Foreseeing from small pieces where a 2-RDM bound needs help: 10 electrons in 8 orbitals of the anion [CH-]=CC(=C)Cl with its C2–C3 bond stretched to 2.75 Å

The anion C₄H₄Cl⁻ (SMILES [CH-]=CC(=C)Cl, with its heavy atoms numbered from the left), with its C2–C3 bond stretched from 1.42 to 2.75 Å. It lies in the xy plane. Bond lengths in Å: C1–C2 1.36; C3–C4 1.34. We keep 10 electrons in 8 localized RHF/6-31G* orbitals, and freeze the other 36. Filled in the mean field: 1 = sp(C3), 2 = pz(Cl), 3 = πz(C3–C4), 4 = sp(C1), 5 = πz(C1–C2). Empty: 6 = πz*(C3–C4), 7 = π*(C1–C2), 8 = πz*(C1–C2).

H = Σ h_pq E_pq + ½ Σ (pq|rs)(E_pq E_rs − δ_qr E_ps), where E_pq = a_p†a_q + b_p†b_q, and a and b annihilate up and down electrons. Our bounds are for this finite model, defined by these rounded integrals, with h_pq = h_qp, (pq|rs) = (qp|rs) = (rs|pq) and all others zero. Repulsion integrals under 5 were replaced by their mean field. All energies are in millihartree.
h11 = −2754, h22 = −2228, h33 = −2281, h44 = −2365, h55 = −2359, h66 = −2165, h77 = −2359, h88 = −2134, h14 = −15, h17 = 76, h23 = −86, h25 = −2, h26 = −46, h35 = −6, h36 = −323, h38 = 4, h47 = −39, h56 = −2, h58 = −10
(11|11) = 558, (11|22) = 238, (11|33) = 343, (11|44) = 184, (11|55) = 224, (11|66) = 417, (11|77) = 321, (11|88) = 207, (22|22) = 515, (22|33) = 223, (22|44) = 127, (22|55) = 130, (22|66) = 249, (22|77) = 160, (22|88) = 126, (33|33) = 456, (33|44) = 122, (33|55) = 142, (33|66) = 454, (33|77) = 192, (33|88) = 133, (44|44) = 565, (44|55) = 366, (44|66) = 132, (44|77) = 346, (44|88) = 455, (55|55) = 462, (55|66) = 152, (55|77) = 417, (55|88) = 450, (66|66) = 500, (66|77) = 216, (66|88) = 143, (77|77) = 509, (77|88) = 404, (88|88) = 508
(13|13) = 20, (14|14) = 5, (16|16) = 44, (17|17) = 70, (26|26) = 12, (36|36) = 129, (45|45) = 18, (47|47) = 60, (48|48) = 44, (57|57) = 17, (58|58) = 127, (67|67) = 6, (78|78) = 18
(11|14) = −12, (11|17) = −98, (11|23) = 15, (11|26) = 24, (11|36) = 109, (11|47) = 34, (11|58) = −36, (22|14) = −6, (22|17) = −33, (22|26) = −40, (22|36) = 39, (22|47) = 6, (22|58) = −6, (33|14) = −10, (33|17) = −65, (33|26) = 30, (33|36) = −20, (33|38) = 5, (33|47) = 17, (33|56) = 5, (33|58) = −17, (44|14) = −6, (44|17) = 48, (44|36) = 18, (44|38) = −5, (44|47) = −93, (44|58) = 95, (55|14) = 15, (55|17) = 67, (55|36) = 20, (55|47) = 16, (55|56) = −8, (55|58) = −36, (55|68) = 5, (66|14) = −14, (66|17) = −89, (66|23) = 6, (66|26) = 33, (66|36) = 31, (66|38) = 5, (66|47) = 20, (66|56) = 5, (66|58) = −19, (77|14) = 18, (77|17) = 64, (77|23) = 6, (77|26) = 8, (77|36) = 40, (77|47) = 43, (77|56) = −5, (77|58) = −70, (77|68) = 5, (88|14) = 8, (88|17) = 64, (88|36) = 18, (88|47) = −25, (88|56) = −7, (88|58) = 36
(12|16) = 5, (13|16) = 28, (13|37) = −6, (13|67) = −10, (14|17) = 14, (14|36) = −5, (14|47) = 11, (14|58) = −12, (15|57) = 6, (16|37) = −9, (16|67) = −16, (17|26) = −7, (17|36) = −32, (17|47) = 7, (17|58) = −16, (18|78) = 5, (23|36) = 17, (36|47) = 5, (45|48) = 24, (45|78) = −12, (47|58) = −61, (48|57) = −10, (48|78) = −11, (57|78) = −10

We want to raise a lower bound on the energy E of the lowest singlet. In a large molecule, trying every condition would be too slow. Can small pieces of it, as in the method of increments, tell us which to add? The variational 2-RDM (two-electron reduced density matrix) lower bound, or bootstrap, is a semidefinite program. Its unknowns are the one- and two-body moments (expectation values), and it minimizes ⟨H⟩ under conditions that the true state meets. The moments that it finds, the minimizer, need not be those of any state. They can be taken real, and averaged over spin rotations and the changes of orbitals' signs that leave H unchanged. We start with the sum rules ⟨N⟩ = 10, ⟨E_pq N⟩ = 10⟨E_pq⟩ and ⟨S²⟩ = 0, and with ⟨O†O⟩ ≥ 0 for every O that removes two electrons (the P condition), adds two (Q) or moves one (G). At each step we try several further conditions, and keep the cheapest that gains at least two thirds as much as the best.

For orbital 1, say, α1 = a1†a1, β1 = b1†b1, α1′ = 1 − α1, n1 = E11, m1 = 2 − n1, S1 is its spin, and z1, s1 and d1 project on zero, single and double occupation. A configuration lists the number of electrons in each orbital. The upper bound comes from a truncated configuration-interaction (CI) trial state, here multireference CISD (up to two electrons moved from 22222000, 22022200 or 22211011), at −13189.231. Its main configurations, with their weights rounded down, are 22222000 87.7%, 22022200 2.8%, 22211011 2.7%, 22220002 2.3%, 22212010 1.4%, 22202020 0.52%. We build several such states with the help of full CI, which is affordable here, and pick one with a small error. Full CI also guides the search, by showing how much is left to gain. Numbers are computed in floating point unless they are called proved. Proved bounds are rounded outwards. Unproved energies and gains can be off by 1 in their last digit, as we round them so that they add up. Working uses the printed numbers, an expectation value given without working uses the unrounded moments, and a 0 may be a small number rounded.

We group each empty orbital with the filled one with which it has the largest exchange integral (pq|pq), which gives {1,7}, {2}, {3,6}, {4} and {5,8}. A piece is a few of these groups, with the other orbitals frozen at their mean-field occupations. P, Q and G are exact for two electrons or two holes, so the error starts with pairs of groups. We compare them with the lowest singlet of each such piece that has two to four empty orbitals.
piece | filled orbitals | largest integral that excites both | gap
{1,3,6,7} | sp(C3) and πz(C3–C4) | (17|36) = −32 | 2.110
{1,5,7,8} | sp(C3) and πz(C1–C2) | (17|58) = −16 | 0.260
{3,5,6,8} | πz(C3–C4) and πz(C1–C2) | none | 0.004
If these errors simply added, the whole bound's would be 2.374.

Step 1. P, Q and G give −13201.203, which leaves a gap of 11.972. We show a few of the moments, rounded, in units of 10⁻⁴. We mostly pick ones that differ a lot from the trial state's, or that a test below depends on.
moment | meaning | trial state | minimizer
m1 | holes in sp(C3) | 157 | 442
z1 | sp(C3) empty | 51 | 184
m1n6 | holes in sp(C3) times electrons in πz*(C3–C4) | 118 | 619
m1n7 | holes in sp(C3) times electrons in π*(C1–C2) | 195 | 794
m3n6 | holes in πz(C3–C4) times electrons in πz*(C3–C4) | 1312 | 1441
E71² | a pair from sp(C3) to π*(C1–C2) | −1113 | −2132
E61E76 | electrons from sp(C3) to πz*(C3–C4) and from πz*(C3–C4) to π*(C1–C2) | −27 | 94
Against the trial state, the minimizer changes the terms of H that move no electrons by +22.32. Among the others, it saves most on moving a pair from sp(C3) to π*(C1–C2) (−7.13), then an electron from πz(C1–C2) to πz*(C1–C2) (−4.82), then an electron from sp(C3) to π*(C1–C2) (−4.35).
With K = n6 + n7 + n8 electrons excited, ⟨K(K − 1)⟩/⟨K⟩ would be 1 for double excitations alone. It is 1.03 in the trial state and 1.52 in the minimizer, whose excitations come in larger bunches.

To find the numbered tests, we scan thousands of simple inequalities at the minimizer, and pick a few that it breaks, favouring short ones with a large estimated gain.

Erdahl's T2 condition is ⟨O†O + OO†⟩ ≥ 0 for any sum O of products of a creator followed by two annihilators. The three-body terms cancel.
(1) This tests the amplitude for moving an electron from sp(C3) to π*(C1–C2) with the T2 operators u = b1†a1a7, v = b6†a1a6 and w = b6†a6a7, writing (u,v) for ⟨u†v + vu†⟩.
(u,u) = ⟨α1β1′α7 + α1′β1α7′⟩ = ⟨α1′ − α1′β1′ − α1′α7 + β1′α7⟩ = 221 − 184 − 219 + 178 = −4, which is already impossible
(v,v) = ⟨α1α6β6′ + α1′α6′β6⟩ = ⟨α6 − α1′α6 + α1′β6 − α6β6⟩ = 452 − 143 + 166 − 398 = 77
(w,w) = ⟨α6β6′α7 + α6′β6α7′⟩ = ⟨β6 − α6β6 + α6α7 − β6α7⟩ = 452 − 398 + 101 − 156 = −1, which is already impossible
(u,v) = ⟨−a7†b6†b1a6⟩ = −53
(u,w) = ⟨−a1†b6†b1a6⟩ = 23
(v,w) = ⟨−a7†a1α6 + a7†a1β6⟩ = −6 + 58 = 52
For O = u + v − w, (O,O) = −4 + 77 + (−1) + 2(−53) − 2(23) − 2(52) = −184, which is impossible. The trial state gives 23.

(2) X = α1′ + α3′ − β6 takes integer values, so X(X − 1) ≥ 0.
⟨½X(X − 1)⟩ = ⟨β6 + α1′α3′ − α1′β6 − α3′β6⟩ = 452 + 49 − 166 − 351 = −16, which is impossible. The trial state gives 9.5.

T1 is like T2, but for products of three annihilators. Braces limit O to some orbitals. Doublet or quartet limits O to that spin. We can ask that a few orbitals have a positive reduced density matrix, with only the electron numbers and spins that the other orbitals can complete. Its higher moments are new unknowns, shared with any other condition on those orbitals.
A condition's cost is its number of Lagrange multipliers: one for an equation or inequality, and r(r + 1)/2 for each spin block with r rows, which makes 6304 for P, Q and G. Its gain is the rise in the bound when we add it and solve again. Its gain in its piece is defined in the same way, for the piece made of its own orbitals, with the conditions kept so far that lie there.
condition | cost | gain in its piece | gain
T1 on {1,3,6,7} | 220 | 1.999 | 1.821
T1 on {3,5,6,8} | 220 | 0.001 | 0.016
quartet T2 on {1,3,6,7} | 300 | 1.999 | 1.986
quartet T2 on {1,5,7,8} | 300 | 0.243 | 0.431
density matrix of {1,5,7,8} | 902 | 0.260 | 1.110
density matrix of {3,5,6,8} | 902 | 0.004 | 0.123
We keep T1 on {1,3,6,7}, and the gap falls to 10.151.

Step 2.
moment | meaning | trial state | minimizer
d8 | πz*(C1–C2) doubly occupied | 272 | 355
m5n6 | holes in πz(C1–C2) times electrons in πz*(C3–C4) | 53 | 419
n6n7 | electrons in πz*(C3–C4) times electrons in π*(C1–C2) | 85 | 547
S5·S8 | spin correlation of πz(C1–C2) and πz*(C1–C2) | −215 | −249
E71² | a pair from sp(C3) to π*(C1–C2) | −1113 | −1904
⟨K(K − 1)⟩/⟨K⟩ is 1.65, against 1.03 in the trial state.

The negative eigenvalues of the whole T1 matrix, over spin orbitals, add up to −2644 in those units, with most weight on products of the orbitals 458 (13%), 478 (12%), 578 (5%) and 568 (4%). Those of T2 add up to −14159, led by 5†48 (3%), 8†58 (3%), 5†47 (2%) and 8†48 (2%).

(3) The spin of πz*(C1–C2) can't pair fully with πz(C1–C2) and π*(C1–C2) at once. They have spin j ≤ 1, and its product with a spin ½ is at least −(j + 1)/2. So S8·(S5 + S7) ≥ −s8.
⟨s8 + S5·S8 + S7·S8⟩ = 306 + (−249) + (−123) = −66, which is impossible. The trial state gives 20.5.

(4) The spin of sp(C1) can couple to πz*(C1–C2) only while that holds one electron, and S4·S8 is −¾ in a singlet and ¼ in a triplet. So S4·S8 ≤ ¼ s8.
⟨¼ s8 − S4·S8⟩ = ¼(306) − 107 = −30.5, which is impossible. The trial state gives 19.9.

T2′ extends T2 by letting each of its two squares add its own single annihilators, on any of the same orbitals, to O.
condition | cost | gain in its piece | gain
quartet T2 on {1,3,6,7} | 300 | 0.000 | 0.601
quartet T2 on {1,5,7,8} | 300 | 0.243 | 0.452
quartet T2 on {3,5,6,8} | 300 | 0.001 | 0.077
T1 on {1,4,5,7,8} | 875 | 2.152 | 3.751
density matrix of {1,3,6,7} | 902 | 0.111 | 3.086
quartet T2 on {1,4,5,7,8} | 1275 | 2.223 | 3.238
T2′ on {1,5,7,8} | 2928 | 0.260 | 0.736
T2′ on {3,5,6,8} | 2928 | 0.004 | 0.120
We keep T1 on {1,4,5,7,8}, and the gap falls to 6.400.

Step 3.
moment | meaning | trial state | minimizer
z3 | πz(C3–C4) empty | 316 | 335
m5n6 | holes in πz(C1–C2) times electrons in πz*(C3–C4) | 53 | 530
n6n8 | electrons in πz*(C3–C4) times electrons in πz*(C1–C2) | 56 | 520
S3·S7 | spin correlation of πz(C3–C4) and π*(C1–C2) | 9 | 50
E71² | a pair from sp(C3) to π*(C1–C2) | −1113 | −1624
⟨K(K − 1)⟩/⟨K⟩ is 1.67, against 1.03 in the trial state.

(5) W = S1·S3 − 3 S3·S7 vanishes unless πz(C3–C4) has an unpaired electron. If only orbital 1 has one too, W ≥ −¾, and if only 7 has, W ≥ −¾. If both have, W is −½ in the quartet and ½ ± ½√13 in the doublets. So, rounding down, W ≥ −(11/8) s3.
⟨(11/8) s3 + S1·S3 − 3 S3·S7⟩ = (11/8)(75) + (−31) − 3(50) ≈ −78, which is impossible. The trial state gives 14.8.

From here on, if no candidate gains much, we also try T2′ on one or two pieces of three groups, which we pick by an estimate on the whole molecule.
condition | cost | gain in its piece | gain
T1 on {1,5,7,8} | 220 | 0.243 | 0.000
T1 on {3,5,6,8} | 220 | 0.001 | 0.023
quartet T2 on {1,3,6,7} | 300 | 0.000 | 0.201
T1 on {3,4,5,6,8} | 875 | 0.010 | 0.078
quartet T2 on {1,2,5,7,8} | 1275 | 0.243 | 0.006
quartet T2 on {1,4,5,7,8} | 1275 | 0.114 | 0.156
T2′ on {1,2,3,6,7} | 10455 | 0.322 | 2.120
T2′ on {1,3,4,6,7} | 10455 | 1.595 | 2.053
The last addition has cut the gain of quartet T2 on {1,4,5,7,8} from 3.238 to 0.156. We keep T2′ on {1,2,3,6,7}, and the gap falls to 4.280.

Step 4.
moment | meaning | trial state | minimizer
m3n8 | holes in πz(C3–C4) times electrons in πz*(C1–C2) | 55 | 507
n6n8 | electrons in πz*(C3–C4) times electrons in πz*(C1–C2) | 56 | 563
E85 | an electron from πz(C1–C2) to πz*(C1–C2) | 1081 | 1136
E65n8 | an electron from πz(C1–C2) to πz*(C3–C4), times electrons in πz*(C1–C2) | 3 | 73
E74E85 | electrons from sp(C1) to π*(C1–C2) and from πz(C1–C2) to πz*(C1–C2) | 2921 | 3142
Against the trial state, the minimizer changes the terms of H that move no electrons by +11.75. Among the others, it saves most on moving an electron from πz(C1–C2) to πz*(C1–C2) (−2.62), then two electrons from sp(C1) and πz(C1–C2) to π*(C1–C2) and πz*(C1–C2) (−2.48), then a pair from πz(C1–C2) to πz*(C1–C2) (−2.39).
⟨K(K − 1)⟩/⟨K⟩ is 1.48, against 1.03 in the trial state.

The negative eigenvalues of T1 add up to −1436, led by 358 (12%), 356 (10%), 467 (8%) and 478 (8%). Those of T2 add up to −6490, led by 6†58 (4%), 8†58 (3%), 6†36 (3%) and 6†67 (2%).

(6) This tests the amplitude for moving an electron from πz(C1–C2) to πz*(C3–C4) with the T2 operators u = b5†a5a8, v = b6†a5a8 and w = b4†a4a8.
(u,u) = ⟨α5β5′α8 + α5′β5α8′⟩ = ⟨α5′ − α5′β5′ − α5′α8 + β5′α8⟩ = 477 − 285 − 454 + 293 = 31
(v,v) = ⟨α5β6′α8 + α5′β6α8′⟩ = ⟨α8 + α5′β6 − α5′α8 − β6α8⟩ = 508 + 82 − 454 − 128 = 8
(w,w) = ⟨α4β4′α8 + α4′β4α8′⟩ = ⟨α4′ − α4′β4′ − α4′α8 + β4′α8⟩ = 366 − 109 − 108 + 159 = 308
(u,v) = ⟨b6†b5α5′ − b6†b5α8⟩ = −15 − 15 = −30
(u,w) = ⟨−a4†b5†b4a5⟩ = −85
(v,w) = ⟨−a4†b6†b4a5⟩ = −22
For O = 3u + 3v + w, (O,O) = 9(31) + 9(8) + 308 + 18(−30) + 6(−85) + 6(−22) = −523, which is impossible. The trial state gives 445.

condition | cost | gain in its piece | gain
T1 on {1,5,7,8} | 220 | 0.243 | 0.000
quartet T2 on {1,3,6,7} | 300 | 0.000 | 0.000
quartet T2 on {3,5,6,8} | 300 | 0.001 | 0.068
T1 on {1,2,3,6,7} | 875 | 0.000 | 0.002
T1 on {1,2,5,7,8} | 875 | 0.243 | 0.000
T1 on {3,4,5,6,8} | 875 | 0.010 | 0.098
T2′ on {1,3,4,6,7} | 10455 | 1.595 | 0.343
T2′ on {1,4,5,7,8} | 10455 | 1.232 | 1.101
T2′ on {1,3,5,6,7,8} | 30201 | 2.092 | 0.589
We keep T2′ on {1,4,5,7,8}, and the gap falls to 3.179.

Step 5.
moment | meaning | trial state | minimizer
m3n8 | holes in πz(C3–C4) times electrons in πz*(C1–C2) | 55 | 749
m5n8 | holes in πz(C1–C2) times electrons in πz*(C1–C2) | 1327 | 1442
n6n8 | electrons in πz*(C3–C4) times electrons in πz*(C1–C2) | 56 | 765
E85 | an electron from πz(C1–C2) to πz*(C1–C2) | 1081 | 1119
E74E85 | electrons from sp(C1) to π*(C1–C2) and from πz(C1–C2) to πz*(C1–C2) | 2921 | 3038
⟨K(K − 1)⟩/⟨K⟩ is 1.63, against 1.03 in the trial state.

(7) This tests the amplitude for moving an electron from πz(C1–C2) to πz*(C3–C4) with the T2 operators u = b6†a5a8, v = b5†a5a8 and w = b6†a6a8.
(u,u) = ⟨α5β6′α8 + α5′β6α8′⟩ = ⟨α8 + α5′β6 − α5′α8 − β6α8⟩ = 483 + 128 − 435 − 179 = −3, which is already impossible
(v,v) = ⟨α5β5′α8 + α5′β5α8′⟩ = ⟨α5′ − α5′β5′ − α5′α8 + β5′α8⟩ = 462 − 276 − 435 + 286 = 37
(w,w) = ⟨α6β6′α8 + α6′β6α8′⟩ = ⟨β6 − α6β6 + α6α8 − β6α8⟩ = 387 − 352 + 203 − 179 = 59
(u,v) = ⟨b6†b5α5′ − b6†b5α8⟩ = −40 − 2 = −42
(u,w) = ⟨−a6†a5β6 + a6†a5α8⟩ = −(−18) + 28 = 46
(v,w) = ⟨−a5†b6†b5a6⟩ = −24
For O = 3u + v − w, (O,O) = 9(−3) + 37 + 59 + 6(−42) − 6(46) − 2(−24) = −411, which is impossible. The trial state gives 419.

condition | cost | gain in its piece | gain
quartet T2 on {3,5,6,8} | 300 | 0.001 | 0.156
T1 on {1,3,4,6,7} | 875 | 1.156 | 0.024
quartet T2 on {1,2,3,6,7} | 1275 | 0.000 | 0.000
quartet T2 on {1,2,5,7,8} | 1275 | 0.243 | 0.000
quartet T2 on {3,4,5,6,8} | 1275 | 0.009 | 0.223
T2′ on {1,3,6,7} | 2928 | 0.111 | 0.000
T2′ on {1,5,7,8} | 2928 | 0.260 | 0.000
T2′ on {1,3,5,6,7,8} | 30201 | 2.092 | 0.690
The last addition has raised the gain of quartet T2 on {3,5,6,8} from 0.068 to 0.156. We keep T2′ on {1,3,5,6,7,8}, and the gap falls to 2.489.

At two of the five steps, a condition with the largest gain in its piece also gained most in the whole. But at one of those steps it shared that largest gain with one that did worse in the whole. These five additions cost 52206. Leaving out each addition in turn would lose 0.000, 0.024, 0.345, 1.202 and 0.690. So T1 on {1,3,6,7} could now be dropped. For comparison, P, Q and G would leave 5.190 with all of T1 at a cost of 15792, or 1.673 with all of T2′ at a cost of 164856.

For the conditions that we kept, the Lagrange multipliers write H as a constant plus terms with nonnegative expectation values (a sum-of-squares certificate, too long to print). Rounding them and the trial state, checking in exact arithmetic and rounding the result outwards proves −13191.721 ≤ E ≤ −13189.230.
Evaluating the certificate in the trial state shows where the remaining gap is, rounded so as to add up: 0.011 in P, 0.221 in Q, 0.790 in G, 0.036 in T1 on {1,4,5,7,8}, 0.327 in T2′ on {1,2,3,6,7}, 0.555 in T2′ on {1,4,5,7,8} and 0.549 in T2′ on {1,3,5,6,7,8}. The other condition has under 0.001. Full CI gives −13190.303, so 1.072 of the gap is the trial state's own error.